Two strictly correlated electrons in a double dot

In continuous three-dimensional space, the density ρ is a sum of normalized Gaussians ∝ exp(−a|r − R|²) with centres R on the z axis: weight 1.75 with a = 1 at z = 0 and weight 0.25 with a = 4 at z = 2.5. At distance d the two electrons repel with 1/d. V is the least mean repulsion of any plan, a joint distribution of their positions with density ρ.

Bounds on V are rounded outwards (lower ones down, upper ones up). Percentages come from the printed numbers.

Let s be the distance from the z axis. Each electron has ⟨z⟩ = 0.312, a variance of 1.14 in z, and ⟨s²⟩ = 0.906. The mean d² is at most 4(1.14 + 0.906), which would need a fixed centre of mass. As 1/d is falling and convex in d², V ≥ 0.349, which misses by 11% of V (in percentages, the best upper bound below stands for V). Independent electrons would repel by 0.723 (uncertified).

Putting them on opposite sides of the axis keeps ρ and maximizes d² = (z − z′)² + (s + s′)², which leaves a transport problem in the half-plane of (z, s). On a mesh, a plan that pairs cells gives an upper bound. A bilinear Kantorovich potential with u(r) + u(r′) ≤ 1/d everywhere gives V ≥ ∫ρu. Both allow for the curvature of 1/d, at most 2/d³, inside the cells, and for the density beyond the mesh.
cells | V ≥ | V ≤ | gap/V | time
18×6 | 0.338 | 0.400 | 16% | 0.2 s
30×10 | 0.3823 | 0.3952 | 3.3% | 0.5 s
48×16 | 0.3902 | 0.3939 | 0.94% | 3 s
72×24 | 0.39204 | 0.39333 | 0.33% | 17 s
108×36 | 0.39262 | 0.39314 | 0.13% | 170 s

Moving the dots, with their shapes fixed (72×24 cells):
centres | V ≥ | V ≤
0, 0.625 | 0.4615 | 0.4632
0, 1.25 | 0.4365 | 0.4381
0, 3.75 | 0.3663 | 0.3676

The rest is uncertified, from the finest mesh. For an electron at a given z, the table has the density per unit length, the mean number to its left, its partner's mean position and distance, u on and off the axis, and half the Hartree potential on the axis, which an independent partner would give. Only the potentials' slopes are comparable.
z | per length | number to the left | partner's z | distance | u, s = 0 | u, s = 0.8 | ½v_H
−1 | 0.36 | 0.14 | 0.9 | 2.5 | 0.220 | 0.180 | 0.77
−0.5 | 0.77 | 0.42 | 1.3 | 2.6 | 0.278 | 0.244 | 0.95
0 | 0.99 | 0.88 | 0.9 | 2.6 | 0.334 | 0.280 | 1.04
0.5 | 0.77 | 1.33 | −0.7 | 2.4 | 0.345 | 0.263 | 0.97
1 | 0.36 | 1.61 | −0.7 | 2.4 | 0.261 | 0.207 | 0.82
1.5 | 0.11 | 1.72 | −0.6 | 2.6 | 0.178 | 0.142 | 0.69
2 | 0.12 | 1.77 | −0.7 | 2.9 | 0.112 | 0.085 | 0.65
2.5 | 0.28 | 1.87 | −0.3 | 3.0 | 0.056 | 0.032 | 0.63

The plan has a correlation coefficient of −0.50 along the axis and −0.79 across it. Its mean d² is 6.659, against the limit of 8.18, and d has mean 2.568 and spread 0.25. With 1.68 electrons below z = 1.25, both lie on one side of it with probability 0.68; the least possible is 0.68, and independence gives 0.73.